A quantum dot of six unit cubes in two layers

Layer 1:
· A B
C D ·
E · ·

Layer 2:
· · ·
· F ·
· · ·

Layers are stacked along z, with x to the right and y up the page. Bound the lowest eigenvalue λ of the continuum −∇² in the union of A to F, with ψ = 0 on its surface. How much does λ rise when one cube is removed?

Bounds, including those on each rise, are rounded outwards (lower ones down, upper ones up). Gaps and rises come from the printed bounds.

Enlarging the dot lowers λ, so the enclosing 3×3×2 box gives λ ≥ π²(1/9 + 1/9 + 1/4) ≥ 4.660. The ball of the same volume 6, with a radius just under 1.1273, lies lower too (Faber–Krahn), so λ ≥ π²/1.1273² ≥ 7.766. Along a wall-to-wall chord of length ℓ, the kinetic energy is at least π²/ℓ² per unit probability. Summed over the axis-parallel chords through a point, 1/ℓ² is 1/4 + 1/4 + 1/4 = 3/4 in D; 1/4 + 1/4 + 1 = 3/2 in A and C; 1/4 + 1 + 1 = 9/4 in B, E and F. So λ ≥ 3π²/4 ≥ 7.402.

A plane section, which costs at least its own lowest level (certified separately), can replace two of the chords. Each cube then pays for its section and for the chord normal to it.

normal | sections and their lower bounds | a cheapest cube | λ ≥
x | ADF 9.58; CE 12.33; B 19.73 | A: 9.58 + π²/4 | 12.04
y | CDF 9.58; AB 12.33; E 19.73 | C: 9.58 + π²/4 | 12.04
z | ABCDE 8.12; F 19.73 | D: 8.12 + π²/4 | 10.58

The inscribed 2×1×1 box AB gives λ ≤ 9π²/4 ≤ 22.21. A better trial state mixes the normalized ground states of four boxes, each extended by zero: u₁ on AB (2×1×1, level 22.21), u₂ on AD (1×2×1, level 22.21), u₃ on CD (2×1×1, level 22.21) and u₄ on DF (1×1×2, level 22.21). Where they overlap, (∫uᵢuⱼ, ∫∇uᵢ·∇uⱼ) is (0.360, 5.34) for u₁u₂, u₂u₃, u₂u₄ and u₃u₄. These are rounded to the safe side, and ψ = 5u₁ + 10u₂ + 9u₃ + 9u₄ has ∫ψ² ≥ 510.92 and ∫|∇ψ|² ≤ 9695.75, so λ ≤ 18.98.

Hersch's method gives each shared face its own number p, and adds p∫ψ² over that face to the energy on one side and −p∫ψ² on the other, which changes nothing in total. Each cube then separates into intervals with these Robin coefficients at their ends (∞ at walls), and λ is at least the lowest cube's level. The table gives each interval's two coefficients and its ground state, with rounded constants and coordinates measured within the cube, and adds up the exact levels, each rounded down.

cube | x ends: ground state | y | z | level ≥
A | (∞, 2.3): sin(2.35x) | (−1.3, ∞): sinh(0.978(1−y)) | (∞, ∞): sin(πz) | 5.50 − 0.96 + 9.86 = 14.40
B | (−2.3, ∞): sinh(2.25(1−x)) | (∞, ∞): sin(πy) | (∞, ∞): sin(πz) | −5.06 + 9.86 + 9.86 = 14.66
C | (∞, −1.3): sinh(0.978x) | (2.3, ∞): sin(2.35(1−y)) | (∞, ∞): sin(πz) | −0.96 + 5.50 + 9.86 = 14.40
D | (1.3, ∞): sin(2.12(1−x)) | (∞, 1.3): sin(2.12y) | (∞, 2.3): sin(2.35z) | 4.49 + 4.49 + 5.50 = 14.48
E | (∞, ∞): sin(πx) | (∞, −2.3): sinh(2.25y) | (∞, ∞): sin(πz) | 9.86 − 5.06 + 9.86 = 14.66
F | (∞, ∞): sin(πx) | (∞, ∞): sin(πy) | (−2.3, ∞): sinh(2.25(1−z)) | 9.86 + 9.86 − 5.06 = 14.66

Hence λ ≥ 14.40, set by A and C, which beats the planes' 12.04. Subdividing tightens this. Each row below uses the optimal p on its grid for the lower bound, and Rayleigh–Ritz with piecewise triquadratic functions for the upper one. Graded parts grow as 1:3:5 from both ends.

parts per side | numbers p | functions | lower | upper | gap/upper | time
1 | 5 | 11 | 14.49 | 17.03 | 15% | 10 ms
2 equal | 92 | 207 | 15.28 | 16.70 | 8.5% | 30 ms
4 equal | 944 | 2303 | 15.86 | 16.53 | 4.1% | 0.2 s
4 graded | 944 | 2303 | 16.03 | 16.49 | 2.8% | 0.2 s
6 graded | 3420 | 8591 | 16.22 | 16.46 | 1.5% | 0.9 s

Removing a cube can only raise λ. The same method encloses the new level, here for four of the cubes, beside the (uncertified) probability that it held before. Rises are measured from [16.22, 16.46].

removed | probability | lower | upper | rise
A, which cuts off B | 16% | 18.19 | 18.51 | 10% to 15%
B | 1.6% | 16.34 | 16.77 | at most 3.4%
D, which cuts off F and AB | 57% | 22.20 | 22.24 | 34% to 38%
F | 7.8% | 17.78 | 18.13 | 8.0% to 12%